Free energy of a lattice gas with plaquette interactions

Each site of the infinite square lattice is empty (0) or occupied (1). Every 2×2 block has Boltzmann weight 1 with no particle, one particle, just a diagonal pair or three particles; 2 with just a pair along x or four particles; and is otherwise forbidden. Bound κ = lim Z^(1/N), where Z sums these weights on a rectangle of N sites with free boundaries. The free energy per site is −kT ln κ.

Bounds are rounded outwards (lower ones down, upper ones up), and the gaps between them come from the printed numbers.

Let λₙ and μₙ be the growth factors of Z per row on an open strip and on a cylinder, with rows of n sites along y. Building Z column by column instead uses a matrix S that is symmetric, because the weights are mirror symmetric. Rayleigh's principle for S, with half of a strip as trial vector, gives κ^(n−m) ≥ λₙ/λₘ for odd m < n, and tr Sⁿ gives κⁿ ≤ μₙ for even n (Calkin–Wilf).

Each growth factor is the top eigenvalue of a transfer matrix T. Rows equivalent under spatial symmetry form one class. Entry (i, j) sums the weights of all rows of class j that can follow one of class i. Rows that are forbidden, or that nothing can follow, are left out.

Strip of 1, on 0, 1: T = [1 1; 1 1], so λ₁ = 2.
Strip of 2, on 00, 01, 11: T = [1 2 0; 1 3 1; 0 2 2] has the characteristic factor x² − 6x + 7, so λ₂ = 3 + √2 ≈ 4.4142.
Cylinder of 2, joined both ways round, on 00, 01, 11: T = [1 2 0; 1 5 1; 0 2 4] has the characteristic factor x³ − 10x² + 25x − 10, so μ₂ ≈ 6.2635.
Strip of 3, on 000, 001, 010, 011, 101, 111: T = [1 2 1 0 1 0; 1 3 1 1 2 0; 1 2 4 4 1 1; 0 1 2 5 1 2; 1 4 1 2 4 1; 0 0 1 4 1 4] maps (4, 7, 13, 12, 12, 11) to (43, 74, 141, 127, 128, 117), so 74/7 ≤ λ₃ ≤ 141/13. Numerically, λ₃ ≈ 10.661.
Cylinder of 3, on 000, 001, 011, 111: T = [1 3 0 0; 1 6 4 0; 0 4 10 2; 0 0 6 8] maps (6, 26, 51, 51) to (84, 366, 716, 714), so 84/6 ≤ μ₃ ≤ 366/26. Numerically, μ₃ ≈ 14.037.
Strip of 4, on 0000, 0001, 0010, 0011, 0101, 0110, 0111, 1001, 1011, 1111: T = [1 2 2 0 2 0 0 1 0 0; 1 3 2 1 3 0 0 2 1 0; 1 2 5 2 5 2 1 1 2 0; 0 1 2 4 3 1 2 1 4 0; 1 3 5 3 9 2 3 2 5 1; 0 0 4 2 4 8 8 0 2 2; 0 0 1 2 3 4 10 0 3 4; 1 4 2 2 4 0 0 4 4 0; 0 1 2 4 5 1 3 2 9 2; 0 0 0 0 2 2 8 0 4 8] maps (3, 5, 10, 9, 17, 18, 16, 9, 16, 15) to (76, 132, 259, 235, 445, 460, 419, 229, 404, 382), so 404/16 ≤ λ₄ ≤ 132/5. Numerically, λ₄ ≈ 25.825.
Cylinder of 4, on 0000, 0001, 0011, 0101, 0111, 1111: T = [1 4 0 2 0 0; 1 7 4 5 1 0; 0 4 10 4 8 0; 1 10 8 17 10 1; 0 1 8 5 21 4; 0 0 0 2 16 16] maps (2, 6, 11, 21, 20, 19) to (68, 213, 378, 726, 695, 666), so 68/2 ≤ μ₄ ≤ 213/6. Numerically, μ₄ ≈ 34.715.
Cylinder of 6, on 000000, 000001, 000011, 000101, 000111, 001001, 001011, 001111, 010101, 010111, 011011, 011111, 111111: T = [1 6 0 6 0 3 0 0 2 0 0 0 0; 1 9 4 12 1 6 8 0 5 1 0 0 0; 0 4 10 8 8 4 20 2 4 8 0 0 0; 1 12 8 27 6 9 28 4 17 6 4 1 0; 0 1 8 6 20 1 20 16 5 20 1 4 0; 1 12 8 18 2 18 40 0 8 8 8 0 0; 0 4 10 14 10 10 59 11 10 24 18 8 0; 0 0 2 4 16 0 22 40 4 24 8 32 0; 1 15 12 51 15 12 60 12 65 51 12 15 1; 0 1 8 6 20 4 48 24 17 77 17 41 4; 0 0 0 8 2 8 72 16 8 34 66 40 4; 0 0 0 1 4 0 16 32 5 41 20 92 16; 0 0 0 0 0 0 0 0 2 24 12 96 64] maps (3, 10, 18, 34, 33, 34, 62, 60, 119, 115, 115, 111, 108) to (607, 2016, 3648, 6949, 6706, 6829, 12592, 12172, 24199, 23386, 23358, 22628, 21946), so 6829/34 ≤ μ₆ ≤ 6949/34. Numerically, μ₆ ≈ 203.35.

Each eigenvalue lies between a Rayleigh quotient and the largest ratio (Tv)ᵢ/vᵢ of a positive vector (Collatz–Wielandt), and what follows uses those enclosures unrounded, or the exact values. The table skips some odd n, takes the best m, and gives the least gap so far in ln κ over the estimated entropy, Δ ≈ 0.456 per site.
n | m | κ ≥ | κ ≤ | gap/Δ | time
2 | 1 | 2.2071 | 2.5028 | 28% | <0.01 s
3 | 1 | 2.3088 | – | 18% | <0.01 s
4 | 3 | 2.4222 | 2.4274 | 0.47% | <0.01 s
5 | 3 | 2.4237 | – | 0.33% | <0.01 s
6 | 5 | 2.42474 | 2.42498 | 0.022% | <0.01 s
8 | 7 | 2.424863 | 2.424879 | 0.0014% | <0.01 s
10 | 9 | 2.4248725 | 2.4248736 | 9.9×10⁻⁵% | 0.01 s
12 | 11 | 2.424873247 | 2.424873322 | 6.8×10⁻⁶% | 0.04 s
14 | 13 | 2.4248733025 | 2.4248733080 | 5.0×10⁻⁷% | 0.2 s

Parity matters here: λ₅/λ₄ = 2.42529 exceeds κ and μ₃^(1/3) = 2.412 is below κ. The trial vector may also weight the states 0, 1 along each side of the strip: (1, 2) lifts √(λ₃/λ₁) from 2.3088 to 2.3528, and (5, 6) lifts √(λ₅/λ₃) from 2.42377 to 2.42446. Strips and cylinders with rows along x give 2.42477 ≤ κ ≤ 2.42538 up to n = 10.

Altogether 0.8857792766 ≤ ln κ ≤ 0.8857792790. With all weights raised to the powers 1 ∓ 0.0002, μ₁₄ gives κ ≤ 2.4246651398 and κ ≤ 2.4250815210. As ln κ is convex in that power, chords to κ ≥ 2.4248733025 bound its slope, the mean log weight per site: 0.429242 ≤ ⟨ln w⟩ ≤ 0.429321. So the entropy has 0.456458 ≤ ln κ − ⟨ln w⟩ ≤ 0.456538.